Four strictly correlated electrons in a row of two model atoms

On a continuous line, the density ρ is a sum of normalized peaks, with weights 3.1 for exp(−3|x|) and 0.9 for exp(−|x − 5|). Pairs at distance d repel with w = 1/d. V is the least mean repulsion of any plan, a joint distribution of the four positions with density ρ.

Bounds on the repulsion are rounded outwards (lower ones down, upper ones up), but the terms of a sum to the nearest. Gaps come from the printed numbers.

Let N(x) be the mean number to the left of x. For falling, convex w, Seidl's plan is optimal (Colombo, De Pascale and Di Marino): draw t uniformly from (0, 1), and put the electrons where N(x) = t, t + 1, t + 2 and t + 3. It keeps the count in every interval as steady as whole numbers allow. Here the electrons' territories meet at x = −0.15, 0.11 and 0.89.

To bound its energy, cut t into K equal slices. Since w is convex, a pair's mean repulsion in a slice is at least w at its mean distance (Jensen), and at most the chord of w there, drawn across all distances that the positions' ranges allow (w at the least, if they are unbounded). For K = 5, with the chords from unrounded positions:
t | ranges of the positions | mean positions | repulsion ≥ | ≤
0 to 0.2 | −∞ to −0.69, −0.15 to −0.09, 0.11 to 0.18, 0.89 to 3.50 | −1.024, −0.116, 0.145, 1.909 | 1.101 + 0.855 + 0.341 + 3.831 + 0.494 + 0.567 ≥ 7.18 | 9.52
0.2 to 0.4 | −0.69 to −0.45, −0.09 to −0.03, 0.18 to 0.26, 3.50 to 4.59 | −0.556, −0.060, 0.220, 4.144 | 2.016 + 1.289 + 0.213 + 3.571 + 0.238 + 0.255 ≥ 7.58 | 8.05
0.4 to 0.6 | −0.45 to −0.32, −0.03 to 0.01, 0.26 to 0.37, 4.59 to 5.12 | −0.3808, −0.0118, 0.3156, 4.8726 | 2.710 + 1.436 + 0.190 + 3.054 + 0.205 + 0.219 ≥ 7.81 | 8.22
0.6 to 0.8 | −0.32 to −0.22, 0.01 to 0.06, 0.37 to 0.54, 5.12 to 5.81 | −0.2672, 0.0335, 0.4510, 5.4246 | 3.326 + 1.392 + 0.176 + 2.395 + 0.185 + 0.201 ≥ 7.67 | 8.09
0.8 to 1 | −0.22 to −0.15, 0.06 to 0.11, 0.54 to 0.89, 5.81 to ∞ | −0.183, 0.085, 0.686, 6.811 | 3.731 + 1.151 + 0.143 + 1.664 + 0.149 + 0.163 ≥ 7.00 | 7.58

Averaging over the slices, with the last upper bound standing for V in gap/V:
K | V ≥ | V ≤ | gap/V | time
1 | 6.61 | no bound | – | <0.01 s
2 | 7.18 | 12.28 | 67% | 0.01 s
5 | 7.448 | 8.292 | 11% | 0.03 s
20 | 7.557 | 7.624 | 0.89% | 0.08 s
100 | 7.5653 | 7.5702 | 0.065% | 0.3 s
500 | 7.56588 | 7.56640 | 0.0069% | 2 s

The dual certificate is the Kantorovich potential u, whose slope at x is the leftward force from the other electrons when one is at x. With u(−∞) = 0, uncertified and from unrounded positions:
x | ρ | N(x) | the others | u′ | u
−1 | 0.23 | 0.078 | −0.1, 0.1, 1.3 | 2.26 | 2.56
0 | 4.7 | 1.553 | −0.3, 0.3, 5.0 | 0.05 | 9.90
1 | 0.24 | 3.031 | −1.3, −0.1, 0.1 | −2.26 | 2.65
2 | 0.034 | 3.119 | −0.9, −0.1, 0.2 | −0.64 | 1.44
3 | 0.061 | 3.161 | −0.8, −0.1, 0.2 | −0.30 | 1.00
4 | 0.17 | 3.266 | −0.6, −0.1, 0.2 | −0.18 | 0.77
5 | 0.45 | 3.550 | −0.3, 0.0, 0.3 | −0.12 | 0.63
6 | 0.17 | 3.834 | −0.2, 0.1, 0.6 | −0.09 | 0.52
7 | 0.061 | 3.939 | −0.2, 0.1, 0.7 | −0.07 | 0.45
8 | 0.022 | 3.978 | −0.2, 0.1, 0.8 | −0.05 | 0.39

Moving the peaks, with their shapes fixed (K = 200):
centres | V ≥ | V ≤
0, 2.5 | 8.3894 | 8.3918
0, 3.75 | 7.8337 | 7.8357
0, 7.5 | 7.3339 | 7.3357
0, 10 | 7.2334 | 7.2355